Closed-walk bounds for the Kitaev model on a 1/4-depleted honeycomb lattice, K = (2, 3, 2)

Spins 1/2, with their three Pauli matrices Γ, sit on an infinite honeycomb lattice with 1/4 of its sites removed. Its 2D cell has six sites (A1, A2, B1 to B4), and B4(−1,0) is B4 shifted by (−1,0) cells. Each cell's seven bonds form three symmetry classes:
class 1, K₁ = 2: A1–A2 (making dimers)
class 2, K₂ = 3: B1–B2, B3–B4(−1,0) (making dimers)
class 3, K₃ = 2: A1–B1, A1–B4, A2–B2(−1,1), A2–B3 (making three-site paths)
A site uses a different Γ for each of its bonds in H = Σ K ΓᵢΓⱼ. Bound the ground-state energy per site, e, without assuming a flux sector.

Bounds are rounded outwards (lower ones down, upper ones up). Gaps come from the printed bounds.

Kitaev's mapping turns H into free Majorana fermions with conserved bond signs uᵢⱼ = −uⱼᵢ = ±1. For the best signs, e = −⟨|ε|⟩/2, averaged over the eigenvalues ε of Mᵢⱼ = iKuᵢⱼ. Row sums show |ε| ≤ 6. The moments μₙ = ⟨εⁿ⟩ count closed walks, and odd loops cancel against their reverses. Let w₁ be the mean product of iu around these loops, from −1 (π flux) to 1:
w₁: A1–B1–B2–A2(1,−1)–A1(1,−1)–B4(1,−1)–B3(2,−1)–A2(2,−1)–B2(1,0)–B1(1,0)–A1(1,0)–A2(1,0)–B3(1,0)–B4, one 14-site loop a cell
With ΣK² = 12 at A1 and 13 at B1,
  μ₂ = 38/3
  μ₄ = 722/3
  μ₆ = 15554/3
  μ₈ = 358274/3
  μ₁₀ = 8600258/3
  μ₁₂ = 212141378/3
  μ₁₄ = 5332773890/3 + 387072w₁
  μ₁₆ = 135915856130/3 + 44236800w₁
  μ₁₈ = 3500608767554/3 + 3022811136w₁

Cauchy–Schwarz gives e ≥ −√μ₂/2 ≥ −1.7796. An even polynomial that touches t = |ε| from above at 2 and 5 uses more:
  5900 + 2211t² − 68t⁴ + t⁶ − 6860t = (t − 2)²(t − 5)²(59 + 14t + t²) ≥ 0.
Averaging gives 6860⟨|ε|⟩ ≤ 68176/3 for any flux. So e ≥ −8522/5145 > −1.6564.

For a trial sector, take u = 1 along each bond as listed, but −1 on A1–B1, repeated in every cell. Then w₁ = 1, and this sector has μ₄ = 722/3 and μ₆ = 15554/3. Hölder's inequality gives e ≤ −√(μ₂³/μ₄)/2 ≤ −1.4529, and polynomials under |ε| of degree 8, 12, 16, 20 and 60 give −1.5531, −1.5799, −1.5965, −1.6034 and −1.6136. An uncertified band sum is −1.6144.

Any even polynomial above |ε| on [0, 6] bounds e from below once every loop is given its worst flux. A linear program picks one of each degree, and Sturm's theorem checks it. The last two columns describe the uncertified optimum.
degree | loop types | e ≥ | relative gap to −1.6136 | touches at t | w₁
2 | 0 | −1.7796 | 10% | 3.6 | –
4 | 0 | −1.7092 | 5.9% | 3.0, 6.0 | –
6 | 0 | −1.6534 | 2.5% | 2.1, 4.7 | –
8 | 0 | −1.6427 | 1.8% | 1.8, 4.5, 6.0 | –
10 | 0 | −1.6272 | 0.84% | 1.4, 3.7, 5.0 | –
12 | 0 | −1.6243 | 0.66% | 1.2, 3.5, 5.0, 6.0 | –
14 | 1 | −1.6208 | 0.45% | 1.1, 3.2, 4.4, 5.2 | 1
16 | 1 | −1.6199 | 0.39% | 1.1, 3.0, 4.2, 5.1, 6.0 | 1
18 | 1 | −1.6182 | 0.29% | 1.0, 2.5, 3.6, 4.7, 5.2 | 1
20 | 1 | −1.6177 | 0.25% | 0.9, 2.3, 3.6, 4.7, 5.2, 6.0 | 1

The best lower bound is the table's entry for degree 20, from a separate polynomial that isn't printed. So −1.6177 ≤ e ≤ −1.6136. At degree 20, w₁ ≤ −0.76 would force e ≥ −1.6135, so over 12% of those 14-site rings have zero flux. The 0.0041 between the bounds is too wide for this energy argument to fix the sign of w₁.